Temple's inequality by Wick ordering in three dimensions

(a) A particle in three dimensions has H = −∇² + V with V = x²z² + y⁴/2 + 2z⁴ + 4x² + y² − yz/2 + z² (ħ²/2m = 1). E₀ is its lowest energy. Enclose E₀ from the mean and variance of H in a Gaussian.
(b) As in (a), with V = x²z² + y⁴/2 + 2z⁴ + 4x² + y² − yz/2 + 4z².

Bounds are rounded outwards (lower ones down, upper ones up), and energy variances are rounded up. Gaps and percentages come from the rounded numbers as printed.

(a) The ground state is unchanged by every reversal of coordinates that keeps V; let E₁ be the next such level. With V₀ = 4x² + 9y²/4 + 9z²/4,
  V − V₀ = (1/2)(y² − z²/2 − 5/4)² + (15/8)(z² − 1/2)² + x²z² + (1/2)(yz − 1/2)² − 11/8
V₀'s first such excited state is the one that grows as y² times its Gaussian, at 2 + 3/2 + 3/2 + 3 + 3 = 11, so E₁ ≥ 11 − 11/8 = 77/8 = ρ. If E₁ ≥ ρ, then (H − E₀)(H − ρ) ≥ 0, so a state of mean energy η < ρ and variance σ² gives Temple's bounds η − σ²/(ρ − η) ≤ E₀ ≤ η.

If a Gaussian φ² gives x the variance α, the Wick powers :x²: = x² − α, :x³: = x³ − 3αx and :x⁴: = x⁴ − 6αx² + 3α² are orthogonal, with ⟨(:xⁿ:)²⟩ = n!αⁿ. Mixed powers are their products. In them, the constant term of Hφ/φ is η and the rest gives σ².

Take φ = e^(−x² − y² − z²), with variances (1/4, 1/4, 1/4). Then
  Hφ/φ = x²z² + y⁴/2 + 2z⁴ − 3y² − yz/2 − 3z² + 6
    = :x²z²: + (1/2):y⁴: + 2:z⁴: + (1/4):x²: − (9/4):y²: − (1/2):yz: + (1/4):z²: + 161/32
  σ² = (1/64) + (1/2)²(3/32) + 2²(3/32) + (1/4)²(1/8) + (9/4)²(1/8) + (1/2)²(1/16) + (1/4)²(1/8) ≤ 1.08
with 59% of that from :y²:. So η = 161/32 and E₀ ≥ 161/32 − 1.08/(77/8 − 161/32) > 4.796.

Take φ = e^(−x² − 3y²/4 − z²), with variances (1/4, 1/3, 1/4). Then
  Hφ/φ = x²z² + y⁴/2 + 2z⁴ − 5y²/4 − yz/2 − 3z² + 11/2
    = :x²z²: + (1/2):y⁴: + 2:z⁴: + (1/4):x²: − (1/4):y²: − (1/2):yz: + (1/4):z²: + 79/16
  σ² = (1/64) + (1/2)²(8/27) + 2²(3/32) + (1/4)²(1/8) + (1/4)²(2/9) + (1/2)²(1/12) + (1/4)²(1/8) ≤ 0.516
with 73% of that from :z⁴:. So η = 79/16 and E₀ ≥ 79/16 − 0.516/(77/8 − 79/16) > 4.827.

So 4.827 ≤ E₀ ≤ 4.938, a gap of 2.3% of the zero-point energy. Numerically (uncertified) E₀ ≈ 4.9079. On the same scale the lower bounds 4.796 and 4.827 miss it by 2.3% and 1.6%, and the upper bounds 5.032 and 4.938 by 2.5% and 0.61%.

(b) With V₀ = 4x² + 9y²/4 + 4z²,
  V − V₀ = (1/2)(y² − z² − 5/4)² + (3/2)(z² − 5/12)² + x²z² + (yz − 1/4)² − 53/48
V₀'s first such excited state is the one that grows as y² times its Gaussian, at 2 + 3/2 + 2 + 3 + 3 = 23/2, so E₁ ≥ 23/2 − 53/48 > 103/10 = ρ.

Take φ = e^(−x² − y² − 3z²/2), with variances (1/4, 1/4, 1/6). Then
  Hφ/φ = x²z² + y⁴/2 + 2z⁴ − 3y² − yz/2 − 5z² + 7
    = :x²z²: + (1/2):y⁴: + 2:z⁴: + (1/6):x²: − (9/4):y²: − (1/2):yz: − (11/4):z²: + 183/32
  σ² = (1/144) + (1/2)²(3/32) + 2²(1/54) + (1/6)²(1/8) + (9/4)²(1/8) + (1/2)²(1/24) + (11/4)²(1/18) ≤ 1.18
with 54% of that from :y²:. So η = 183/32 and E₀ ≥ 183/32 − 1.18/(103/10 − 183/32) > 5.461.

Take φ = e^(−x² − 3y²/4 − 5z²/4), with variances (1/4, 1/3, 1/5). Then
  Hφ/φ = x²z² + y⁴/2 + 2z⁴ − 5y²/4 − yz/2 − 9z²/4 + 6
    = :x²z²: + (1/2):y⁴: + 2:z⁴: + (1/5):x²: − (1/4):y²: − (1/2):yz: + (2/5):z²: + 559/100
  σ² = (1/100) + (1/2)²(8/27) + 2²(24/625) + (1/5)²(1/8) + (1/4)²(2/9) + (1/2)²(1/15) + (2/5)²(2/25) ≤ 0.287
with 54% of that from :z⁴:. So η = 559/100 and E₀ ≥ 559/100 − 0.287/(103/10 − 559/100) > 5.529.

So 5.529 ≤ E₀ ≤ 5.590, a gap of 1.1% of the zero-point energy. Numerically (uncertified) E₀ ≈ 5.5720. On the same scale the lower bounds 5.461 and 5.529 miss it by 2.0% and 0.77%, and the upper bounds 5.719 and 5.590 by 2.6% and 0.32%.